Two-electron density-matrix bounds for triplet MgP⁺, (4e, 7o)

The bond length is set to 2.49 Å. H is the Coulomb Hamiltonian of 4 electrons in the 7 natural orbitals of a ³A₂ CASSCF/cc-pVDZ solution, with 11 inner orbitals (7 a₁, 2 b₁, 2 b₂) kept full. This finite model is defined by its integrals in double precision, and its lower bounds say nothing about the continuum.

Orbitals (C2v labels; main atomic weights; outer means beyond the valence shells):
1 (a₁): σ; P 3p 54%, Mg 3s 36%
2 (b₁), 3 (b₂): P 3pπ
4 (a₁): σ*; Mg 3s 55%, P 3p 39%
5 (b₁), 6 (b₂): partly outer π
7 (a₁): outer σ

The determinant Φ with occupations |2110000⟩ and unpaired spins up lies at −540.0701 hartree. E is H's lowest triplet eigenvalue, in millihartree (mEh) from there, and −E will be called the correlation energy. How closely does each positivity condition bound E, and what does it forbid?

Energy bounds are rounded outwards (lower ones down, upper ones up). The gaps and percentages that follow come from the printed numbers, and are rounded down where marked ≥.

⟨H⟩ is linear in the one- and two-electron density matrices (the moments), so its minimum under conditions that every state obeys is a lower bound, here certified in interval arithmetic. The minimizing moments are called the optimum. With annihilators a, occupations n = a†a and their total N, ⟨B†B⟩ ≥ 0 for any linear combination B of monomials aa (D), a†a† (Q) or a†a (G). For aaa (T1) or a†aa (T2), the three-electron terms cancel in ⟨B†B + BB†⟩ ≥ 0. With S_z = S = 1, the sum rules are ⟨X(N↑ − 3)⟩ = ⟨X(N↓ − 1)⟩ = ⟨XS₊⟩ = 0 for X = 1 or a†a. They fix 3 ↑↑, 3 ↑↓ and 0 ↓↓ electron pairs, and 6, 24 and 15 hole pairs. The 503 distinct moments fill blocks of these sizes.
operators | A₁ | A₂ | B₁ | B₂
D, Q, ΔS_z = 0 | 17 | 8 | 12 | 12
D, Q, ΔS_z = ±1 | 5 | 4 | 6 | 6
G, ΔS_z = 0 | 34 | 16 | 24 | 24
G, ΔS_z = ±1 | 17 | 8 | 12 | 12
T1, ΔS_z = ±1/2 | 39 | 36 | 36 | 36
T1, ΔS_z = ±3/2 | 7 | 12 | 8 | 8
T2, ΔS_z = ±1/2 | 138 | 108 | 122 | 122
T2, ΔS_z = ±3/2 | 39 | 36 | 36 | 36

H couples Φ by V = 88 mEh to a function with occupations |0112000⟩ that lies Δ = 333 above it, so those two alone reach about Δ/2 − √(V² + Δ²/4) = −22. Full CI (56 ³A₂ functions) gives a state Ψ with the leading weights |2110000⟩ 0.896, |0112000⟩ 0.045, |1111000⟩ 0.037, |1011100⟩ 0.0040, |1101010⟩ 0.0040, |0110200⟩ 0.0021 and occupations 1.845, 0.993, 0.993, 0.137, 0.012, 0.012, 0.010. Ψ proves E ≤ −45.6186 and is numerically exact, so a lower bound's gap to that is its own slack. Among cheaper upper bounds, CISD (31 functions) gives −44.41 and CISDT (51 functions) gives −45.35, with excitations counted by orbital occupations.

In the ladder, Pauli caps each spin orbital at one electron. An eigenvalue is the least value of a condition's mean square over B with coefficients of norm 1, and the last column has those below −10⁻⁵ of the next two conditions, at each optimum.
conditions | E ≥ | gap | gap over −E | seconds | eigenvalues
D | −131.5 | 85.8814 | 188% | 0.1 | Q −0.49, G −0.88
D+Pauli | −116.9 | 71.2814 | 156% | 0.1 | Q −0.18, G −0.40
DQ | −101.9 | 56.2814 | 123% | 0.1 | G −0.28, T1 −0.13
DG | −46.649 | 1.0304 | 2.3% | 0.2 | Q −0.0011, T1 −0.0014
DQG | −46.616 | 0.9974 | 2.2% | 0.2 | T1 −0.00062, T2 −0.0019
DQG+T1 | −46.503 | 0.8844 | 1.9% | 0.4 | T2 −0.0016
DQG+T2 | −45.6255 | 0.0069 | 0.015% | 2.4 | –
DQG+T1+T2 | −45.6255 | 0.0069 | 0.015% | 2.7 | –

The D+Pauli optimum violates Q, for example on orbitals 1 [σ] and 4 [σ*]. For B = a†₁↑a†₄↑, B†B = (1−n₁↑)(1−n₄↑) = 1 − n₁↑ − n₄↑ + n₁↑n₄↑ has the mean 0.010 in Ψ, but −0.154 in that optimum. In all, Q closes 21% of the D+Pauli gap. Imposing this inequality alone gives E ≥ −116.3, or 4.0% of the gain from Q. All of Q on these 2 orbitals gives E ≥ −109.1, or 52% of that gain.

The DQ optimum violates G, for example on orbital 1 [σ]. For B = a†₁↑a₁↓, B†B = (1−n₁↑)n₁↓ = n₁↓ − n₁↑n₁↓ has the mean 0.014 in Ψ, but −0.026 in that optimum. In all, G closes 98% of the DQ gap. Imposing this inequality alone gives E ≥ −100.6, or 2.4% of the gain from G.

The DG optimum violates Q, for example on orbitals 2, 3 [P 3pπ] and 5, 6 [partly outer π]. Take B₁ = a†₅↑a†₆↑ and B₂ = a†₂↑a†₃↑.
rounded mean of | Ψ | DG
B₁†B₁ = (1−n₅↑)(1−n₆↑) = 1 − n₅↑ − n₆↑ + n₅↑n₆↑ | 0.9822 | 0.9817
B₂†B₂ = (1−n₂↑)(1−n₃↑) = 1 − n₂↑ − n₃↑ + n₂↑n₃↑ | 0.0012 | 0.0003
B₁†B₂ = a₆↑a₅↑a†₂↑a†₃↑ = a†₂↑a†₃↑a₆↑a₅↑ | −0.0308 | −0.0359
In the last column the cross term's size exceeds the Cauchy–Schwarz limit √(0.9817×0.0003) = 0.0172. For B = B₁ + 18B₂, ⟨B†B⟩ = 0.9817 + 324×0.0003 − 36×0.0359 = −0.2135, against 0.2622 in Ψ. In all, Q closes 3.2% of the DG gap. Imposing this 2×2 block alone gives E ≥ −46.619, or 91% of the gain from Q. All of Q on these 4 orbitals gives E ≥ −46.616, or 100% of that gain.

The DQG optimum violates T1, for example on orbitals 1 [σ], 2 [P 3pπ] and 5 [partly outer π]. For B = a₅↑a₂↑a₁↑ (braces are anticommutators), {B†, B} = n₁↑n₂↑n₅↑ + (1−n₁↑)(1−n₂↑)(1−n₅↑) = 1 − n₁↑ − n₂↑ − n₅↑ + n₁↑n₂↑ + n₁↑n₅↑ + n₂↑n₅↑ has the mean 0.00006 in Ψ, but −0.00011 in that optimum. In all, T1 closes 11% of the DQG gap. Imposing this inequality alone gains next to nothing. All of T1 on these 3 orbitals gains next to nothing.

The DQG optimum violates T2, for example on orbitals 2 [P 3pπ] and 5 [partly outer π]. For B = a†₅↓a₅↑a₂↑, {B†, B} = n₂↑n₅↑(1−n₅↓) + (1−n₂↑)(1−n₅↑)n₅↓ = n₅↓ + n₂↑n₅↑ − n₂↑n₅↓ − n₅↑n₅↓ has the mean 0.0005 in Ψ, but −0.0005 in that optimum. In all, T2 closes 99.3% of the DQG gap. Imposing this inequality alone gives E ≥ −46.602, or 1.4% of the gain from T2. All of T2 on these 2 orbitals gives E ≥ −46.594, or 2.2% of that gain.

T2 closes 99.2% of the DQG+T1 gap. Its eigenvalue −0.0016 at that optimum belongs to B = 0.30 n₁↑a₄↑ − 0.27 n₅↑a₄↑ − 0.27 n₆↑a₄↑ + 0.25 n₅↑a₇↑ + 0.25 n₆↑a₇↑ + …

The optima's moments, here and above, are uncertified. In this selection, n with no arrow counts both spins, and S is an orbital's spin.
rounded mean of | Ψ | DQG+T1+T2 | DQG+T1 | DQG | DQ
n₁ | 1.845 | 1.845 | 1.840 | 1.839 | 1.822
n₂, n₃ | 0.993 | 0.993 | 0.991 | 0.991 | 0.948
n₄ | 0.137 | 0.137 | 0.143 | 0.143 | 0.140
n₅, n₆ | 0.012 | 0.012 | 0.013 | 0.013 | 0.052
n₇ | 0.010 | 0.010 | 0.010 | 0.010 | 0.038
a†₄↑a†₄↓a₁↓a₁↑ | −0.200 | −0.201 | −0.203 | −0.204 | −0.232
a†₅↑a†₅↓a₁↓a₁↑ | −0.043 | −0.043 | −0.044 | −0.044 | −0.088
a†₇↑a†₇↓a₁↓a₁↑ | −0.037 | −0.037 | −0.038 | −0.038 | −0.104
S₂·S₃ | 0.246 | 0.246 | 0.245 | 0.245 | 0.208
S₂·S₄ | −0.010 | −0.010 | −0.011 | −0.011 | −0.002

So −45.6255 ≤ E ≤ −45.6186. CISD provably holds at least 44.41/46.616 ≥ 95.2% of the correlation energy by DQG, and 44.41/45.6255 ≥ 97.3% by DQG+T1+T2.